The dipole moment μ_z of F₂BH from density matrices under an energy cap

F₂BH is planar (yz), with B–H in that order along the twofold axis z. It has B–F = 1.32 Å, B–H = 1.20 Å and ∠FBH = 121°. Ĥ is the Coulomb Hamiltonian of 8 electrons (16 more are frozen) in 8 orbitals: 1b₁² 1a₂² 4b₂² 6a₁² of Hartree–Fock (RHF) in cc-pVDZ, and the 4 virtual combinations closest to the STO-3G space. Its rounded integrals define a finite-basis problem, not the continuum one. Energies are in mEh, with totals counted from E(RHF) = −224.266 Eh. The Fock levels are 1b₁ −715 (85% on F), 1a₂ −660 (100% on F), 4b₂ −653 (100% on F), 6a₁ −556 (44% on H), 2b₁ 236 (85% on B), 7a₁ 535 (61% on B), 5b₂ 651 (73% on B) and 8a₁ 708 (60% on B). Percentages are uncertified weights of orbitals on sets of like atoms and, below, of vectors in excitations i → a of the RHF determinant (only the largest are listed).

ψ is the lowest of 468 ¹A₁ states (in C₂v), and A is the dipole moment μ_z, Σqz over all charges q, about the centre of nuclear charge (in D). Operators are projected on these states. Enclose ⟨A⟩ in ψ by semidefinite programs over the 319 elements of the one- and two-electron density matrices, given the electron number N, the spin S and an upper bound U on the energy. Bounds are rounded outwards. Widths are taken from the printed bounds; other table entries, intermediate steps and diagnostics use unrounded values.

The one-electron matrix of A has the rounded eigenvalues −7.72, −2.76, −2.2, −2.15, 0.36, 0.9, 0.96, 1.08, and the frozen electrons add 5.01. Filling the unrounded ones from either end with 4 pairs gives A₋ = −24.7 ≤ A ≤ A₊ = 11.7. Shell by shell, RHF gives 5.007 (frozen electrons) + 2×0.773 (1b₁) + 2×0.961 (1a₂) + 2×0.885 (4b₂) − 2×4.553 (6a₁) ≈ 1.14. Every state has ⟨O†O⟩ ≥ 0 for O ~ aa (D), a†a† (Q) and a†a (G), and ⟨O†O + OO†⟩ ≥ 0 for aaa (T1) and a†aa (T2). For O ~ a†a that keep its spin and spatial symmetry, the eigenstate ψ also obeys 5 Brillouin equations ⟨[Ĥ, O]⟩ = 0 (B) and, being the lowest, stability, ⟨[O†, [Ĥ, O]]⟩ ≥ 0 (St). So ⟨A⟩ lies between the extremes of A over all density matrices that pass these tests and have ⟨Ĥ⟩ ≤ U; no gap is needed. With U = −21.68, from full CI, verified dual solutions give these intervals, whose widths are in units of 0.0956, the distance from RHF's 1.1386 to the uncertified true 1.0430:
conditions | largest block | seconds | energy ≥ | ⟨A⟩ | width
D and occupations ≤ 2 | 13 | 0.18 | −3989 | [−13.8, 11.7] | 270
DQ | 13 | 0.22 | −95 | [−1.8, 2.7] | 47
DQG | 18 | 0.53 | −24.8 | [0.58, 1.45] | 9.1
DQG + B | 18 | 0.50 | −24.8 | [0.91, 1.12] | 2.2
DQG + T1 + T2 | 132 | 18 | −21.759 | [0.97, 1.12] | 1.6
DQG + T1 + T2 + B | 132 | 18 | −21.759 | [1.028, 1.057] | 0.30

B removes 76% of the DQG width. It cannot raise the energy bound, since the relaxed set is closed under orbital rotations. T1 and T2 take the distance from that bound to U from 3.12 to 0.079, for which a square-root law predicts a width of 0.87×√(0.079/3.12) ≈ 0.14; it is 0.15. Keeping occupations between 0 and 2, DQG + B gives [0.86, 1.20] without D, [0.81, 1.13] without Q and [−1.0, 1.5] without G.

On states of this N and S, with the squares O†O sorted by O's spin, the DQG certificates read, with rounded multipliers, A − 0.58 ⪰ 0.0709(U − Ĥ) + squares, whose mean in ψ includes 49% from singlet G, 22% from triplet G and 18% from singlet D; and 1.45 − A ⪰ 0.0682(U − Ĥ) + squares, whose mean in ψ includes 48% from singlet G, 23% from singlet D and 18% from triplet G. DQG's extreme one-electron density matrices (uncertified) differ most in:
element | of A | at the minimum | in ψ | at the maximum
6a₁–7a₁ | 1.88 | −0.042 | 0.014 | 0.074
1b₁–2b₁ | 0.96 | −0.090 | −0.040 | −0.006
6a₁–8a₁ | 1.5 | −0.049 | −0.011 | 0.026
4b₂–5b₂ | 0.23 | −0.019 | −0.011 | −0.004
The minimum has |⟨[Ĥ, O]⟩| = 110 for the rotation of 6a₁ into 7a₁, and a violated doublet T2 condition, led by a†(1b₁) a(1a₂) a(2b₁). The maximum has |⟨[Ĥ, O]⟩| = 110 for the rotation of 6a₁ into 7a₁, and a violated doublet T2 condition, led by a†(1b₁) a(1a₂) a(2b₁).

Looser caps give these intervals, beside the extremes over genuine states under the same cap:
cap U | all ¹A₁ states (uncertified) | DQG | DQG + B | DQG + B + St
none | – | [−24.7, 11.7] | [−20.7, 10.4] | [−17.0, 6.5]
0 (RHF) | [−0.1, 2.1] | [−0.3, 2.3] | [0.65, 1.30] | [0.65, 1.30]
−21.1 (CISD) | [0.86, 1.23] | [0.54, 1.49] | [0.90, 1.12] | [0.90, 1.12]
−21.68 (full CI) | [1.028, 1.058] | [0.58, 1.45] | [0.91, 1.12] | [0.91, 1.12]

Under the RHF and CISD caps, DQG + B gives a narrower interval than perfect knowledge of which density matrices belong to states would. With no cap, B and St leave 65% of DQG's interval, and B alone 85%. The RHF value, 1.1386, is first excluded by DQG + B, and DQG + T1 + T2 + B proves that correlation in this space lowers ⟨A⟩ by 0.081 to 0.111 D. ⟨A⟩ is positive, as DQG is the first to prove.